Sturmian bounds for H₉⁸⁺ as a piece of the square lattice

Nuclei 1–9, each of charge 1, are fixed in the xy plane at (0,1), (1,0), (1,1), (2,1), (3,1), (4,1), (5,1), (5,2) and (6,1), in units of 0.5. An electron in ℝ³, at distances r₁, …, r₉ from them, has H = −½Δ − 1/r₁ − … − 1/r₉ in atomic units. We enclose its ground energy E.

Bounds are rounded outwards (lower ones down, upper ones up), and the ratios Mv/v up for E's lower bound and down for its upper one. Gaps and percentages of −E come from the printed bounds.

The point group C₂h makes the sites within {1,9}, {2,8}, {3,7} and {4,6} equivalent. The table gives the distances Rᵢⱼ, the potential of the other charges Zⱼ, and ⟨H⟩ (rounded up) in each nucleus's own 1s orbital. Distances, overlaps and matrices are shown rounded, but used unrounded.
site | to 1,9 | to 2,8 | to 3,7 | to 4,6 | to 5 | Σ Zⱼ/Rᵢⱼ | 1s energy
1 | 3 | 0.707, 2.55 | 0.5, 2.5 | 1, 2 | 1.5 | 6.71 | −5.11
2 | 0.707, 2.55 | 2.24 | 0.5, 2.06 | 0.707, 1.58 | 1.12 | 7.68 | −5.58
3 | 0.5, 2.5 | 0.5, 2.06 | 2 | 0.5, 1.5 | 1 | 9.05 | −5.82
4 | 1, 2 | 0.707, 1.58 | 0.5, 1.5 | 1 | 0.5 | 9.21 | −6.19
5 | 1.5 (×2) | 1.12 (×2) | 1 (×2) | 0.5 (×2) | – | 9.12 | −6.30
Site 5 gives E ≤ −6.30, and merging all 9 units of charge gives E ≥ −40.5.

In the inner product of −½Δ + k²/2, k/rᵢ = Σₙ Pᵢₙ/n, where Pᵢₙ projects on the n² Sturmians of shell n about site i (hydrogen orbitals, all with exponent k). So H ≥ −k²/2 exactly when K = Σ ZᵢPᵢₙ/n is at most k (Birman–Schwinger). Past shell N, replacing 1/n by 1/(N+1) raises K and gives a lower bound on E, while replacing it by 0 gives an upper bound. As Σₙ Pᵢₙ = 1, either leaves a finite matrix.

For N = 1, K ≤ 4.5 + ½Σ ZᵢPᵢ₁, and that sum's nonzero eigenvalues are those of Mᵢⱼ = S(Rᵢⱼ)Zⱼ, with the overlap S(R) = (1+kR)e^(−kR). For a positive v, the top one lies between the least and greatest (Mv)ᵢ/vᵢ (Collatz–Wielandt). At k = 5.4, S(0.5) = 0.249, S(0.707) = 0.106, S(1) = 0.029, S(1.12) = 0.017, S(1.5) = 0.0028, S(1.58) = 0.0019 and the rest are under 0.0005. Here are M, with its columns summed over equivalent sites, and a v:
M | 1,9 | 2,8 | 3,7 | 4,6 | 5 | v | Mv/v
1 | 1.000 | 0.106 | 0.249 | 0.029 | 0.003 | 1 | 1.387
2 | 0.106 | 1.000 | 0.249 | 0.108 | 0.017 | 1 | 1.480
3 | 0.249 | 0.249 | 1.000 | 0.251 | 0.029 | 1 | 1.779
4 | 0.029 | 0.108 | 0.251 | 1.029 | 0.249 | 1 | 1.666
5 | 0.006 | 0.034 | 0.058 | 0.497 | 1 | 1 | 1.595
So K ≤ 4.5 + 1.779/2 ≤ 5.4, and E ≥ −14.58.
For the upper bound, K ≥ Σ ZᵢPᵢ₁. At k = 2.85, S(0.5) = 0.583, S(0.707) = 0.402, S(1) = 0.223, S(1.12) = 0.173, S(1.5) = 0.073, S(1.58) = 0.061, S(2) = 0.022, S(2.06) = 0.019, S(2.24) = 0.013, S(2.5) = 0.0065, S(2.55) = 0.0058 and S(3) = 0.0018. Here are M, with its columns summed over equivalent sites, and a v:
M | 1,9 | 2,8 | 3,7 | 4,6 | 5 | v | Mv/v
1 | 1.002 | 0.408 | 0.590 | 0.245 | 0.073 | 6 | 2.892
2 | 0.408 | 1.013 | 0.603 | 0.463 | 0.173 | 7 | 3.044
3 | 0.590 | 0.603 | 1.022 | 0.657 | 0.223 | 9 | 2.861
4 | 0.245 | 0.463 | 0.657 | 1.223 | 0.583 | 10 | 2.867
5 | 0.147 | 0.346 | 0.445 | 1.166 | 1 | 10 | 2.897
So K reaches 2.861 ≥ 2.85, and E ≤ −4.06125.

More shells, with k tuned, give these bounds in interval arithmetic. Only functions invariant under C₂h are needed, as the ground state is positive.
N | functions | tail 9/(N+1) | lower | upper | gap/(−E) | time
1 | 5 | 9/2 | −14.2 | −4.1 | 118% | 20 ms
2 | 18 | 3 | −10.1 | −5.9 | 49% | 20 ms
3 | 46 | 9/4 | −9.09 | −7.18 | 22% | 20 ms
4 | 90 | 9/5 | −8.75 | −7.90 | 9.9% | 30 ms
6 | 252 | 9/7 | −8.60 | −8.42 | 2.1% | 50 ms
8 | 540 | 1 | −8.574 | −8.522 | 0.61% | 0.2 s
12 | 1638 | 9/13 | −8.565 | −8.554 | 0.13% | 2.3 s
From N = 8 to 12 the gap falls like N^−3.8. The upper bound passes site 5's −6.30 by N = 3. An uncertified Ritz calculation in 387 Gaussians gives −8.561.

A cut only misprices the weight beyond it. Here, uncertified, are the N = 12 trial state's weights ⟨Pᵢₙ⟩ in percent, the Gaussians' ⟨1/rᵢ⟩ = −∂E/∂Zᵢ, and the same derivative of the N = 2 lower bound.
site | n=1 | 2 | 3 | 4 | 5 | n>5 | ⟨1/rᵢ⟩ | at N=2
1 | 4.1 | 13.6 | 21.2 | 20.3 | 16.5 | 24.3 | 0.787 | 1.41
2 | 10.8 | 23.6 | 23.8 | 18.3 | 11.9 | 11.6 | 1.04 | 1.60
3 | 18.3 | 24.4 | 21.5 | 16.1 | 10.4 | 9.3 | 1.20 | 1.84
4 | 35.0 | 30.5 | 19.8 | 8.2 | 4.0 | 2.5 | 1.59 | 1.89
5 | 41.1 | 33.8 | 19.4 | 2.8 | 2.1 | 0.8 | 1.73 | 1.81
So ⟨−½Δ⟩ ≈ −8.561 + 2×0.787 + 2×1.04 + 2×1.20 + 2×1.59 + 1.73 ≈ 2.4. Cutting only some sites from 8 shells to 2 drops the lower bound from −8.574 to −9.059 for {1,9} (5.7% of −E), −8.880 for {2,8} (3.6%), −8.835 for {3,7} (3.1%), −8.681 for {4,6} (1.3%) and −8.596 for {5} (0.26%).

Multiplying every length by t, at N = 8, with the nuclear repulsion U ≥ 37.21/t:
t | E | gap/(−E) | E + U at least
0.25 | [−20.529, −20.507] | 0.11% | 128
0.5 | [−13.742, −13.712] | 0.22% | 60.6
0.75 | [−10.501, −10.461] | 0.38% | 39.1
1 | [−8.574, −8.522] | 0.61% | 28.6
1.25 | [−7.286, −7.219] | 0.93% | 22.4
1.5 | [−6.361, −6.274] | 1.4% | 18.4
2 | [−5.12, −4.98] | 2.8% | 13.4
E rises with t (Lieb–Simon), so each row's lower bound holds out to the next, starting from −40.5 at t = 0. That keeps E + U above hydrogen's −0.5 for all t ≤ 2.